Quantum Max Cut on a graph with 7 vertices and 15 edges

On 7 qubits, hᵢⱼ = (1 − SWAPᵢⱼ)/2 projects on a singlet. Bound the top eigenvalue λ of Σ hᵢⱼ over the 15 edges 1–2, 1–6, 2–3, 2–4, 2–5, 2–6, 2–7, 3–4, 3–6, 3–7, 4–5, 4–6, 5–6, 5–7, 6–7.

Bounds are rounded outwards (lower ones down, upper ones up). Percentages come from the printed bounds, and the share of λ that the matching achieves is rounded down.

Any state's score bounds λ from below. A maximum cut, {1,4,6,7} | {2,3,5}, misses 1–6, 2–3, 2–5, 4–6, 6–7, and scores 10/2 as a product state. Singlets on the matching 2–7, 3–6, 4–5 leave 1/4 on the other edges, and score 3 + 12/4 = 6.

From above, a star of d edges has Σh ≤ (d+1)/2, so the positive parts of 2⟨h⟩ − 1 form a fractional matching. Its dual, yᵢ + yⱼ ≥ 1 with y = 1/2 on every vertex, gives λ ≤ (15 + 3.5)/2 = 9.25.

Squares of Hermitian operators are nonnegative, and expand by h² = h and {hᵢⱼ, hᵢₖ} = (hᵢⱼ + hᵢₖ − hⱼₖ)/2. Images are under the 16 symmetries generated by (4 7), (3 4)(5 7) and (2 6).
  (7 − 2h₁₂ − 3(h₂₃ + h₂₄ + h₂₅ + h₂₇) − 4h₂₆)² ≤ 49 − 8h₁₂ − 10.5(h₂₃ + h₂₄ + h₂₅ + h₂₇) − 12h₂₆ − 4h₁₆ − 4.5(h₃₄ + h₃₇ + h₄₅ + h₅₇) − 6(h₃₆ + h₄₆ + h₅₆ + h₆₇) (non-edges dropped), weight 7, 2 images
  (9 − 4(h₂₃ + h₃₆) − 5(h₃₄ + h₃₇))² = 81 − 28(h₂₃ + h₃₆) − 32.5(h₃₄ + h₃₇) − 10(h₂₄ + h₂₇ + h₄₆ + h₆₇) − 8h₂₆ − 12.5h₄₇, weight 3, 4 images
  (3 − 2(h₁₂ + h₁₆ + h₂₆))² = 9 − 6(h₁₂ + h₁₆ + h₂₆), weight 29
The weighted sum is ≥ 0, with constant 2×7×49 + 4×3×81 + 29×9 = 1919. Dropping non-edges, each coefficient of −h should reach 259:
  1–2, 1–6: 7×8 + 7×4 + 29×6 = 258, short by 1 each
  8 edges like 2–3: 7×10.5 + 7×6 + 3×28 + 2×3×10 = 259.5
  2–6: 2×7×12 + 4×3×8 + 29×6 = 438
  3–4, 3–7, 4–5, 5–7: 2×7×4.5 + 2×3×32.5 = 258, short by 1 each
Since h ≤ 1, λ ≤ (1919 + 6)/259 < 7.4325.

Diagonalization certifies 6.99999 ≤ λ ≤ 7.00001. Measured from the lower end, the stars are 32% off and these squares 6.2%. At level k of a hierarchy, a semidefinite program finds the best sum of squares of degree-k polynomials in Paulis or swaps:
  Pauli level 1 (6 moments): λ ≤ 9.0001, 29% off
  swap level 1 (22 moments): λ ≤ 7.1113, 1.6% off
  Pauli level 2 (22 moments): λ ≤ 7.0802, 1.1% off
  swap level 2 (36 moments, 0.2 s): λ ≤ 7.00001, <0.001% off

Uncertified ⟨h⟩ at swap level 1 (in brackets, the top eigenstate), for one edge of each symmetry class: 0.73 (0.67) on 1–2, 0.40 (0.46) on 2–3, 0.00 (0.00) on 2–6, 0.62 (0.50) on 3–4. The relaxation puts 7.794 on the 21 pairs within {1…7}, where a total spin ≥ 1/2 allows (7 − 1)(7 + 3)/8 = 7.5. That constraint alone gives 7.00001, closing over 99% of the gap. Summed before rounding, the relaxation puts 4.056 on 2–3, 2–4, 2–5, 2–7, 3–4, 3–7, 4–5, 5–7, whose top eigenvalue is ≈ 4.000. That constraint with its symmetry images gives 7.0917, closing 18% of the gap.

Total spin 7/2 scores 0. For each lower total spin S, the top eigenvalue, and its bound from swap level 1 with ⟨hS²⟩ = S(S+1)⟨h⟩ imposed:
  S = 5/2, irrep [6,1], dimension 7 − 1 = 6: 3.5; bound 3.501
  S = 3/2, irrep [5,2], dimension 21 − 7 = 14: 6; bound 6.001
  S = 1/2, irrep [4,3], dimension 35 − 21 = 14: 7; bound 7.001
Only S = 1/2 has a bound reaching λ.

By the printed squares alone, the matching achieves 6/7.4325 ≥ 80.7% of λ.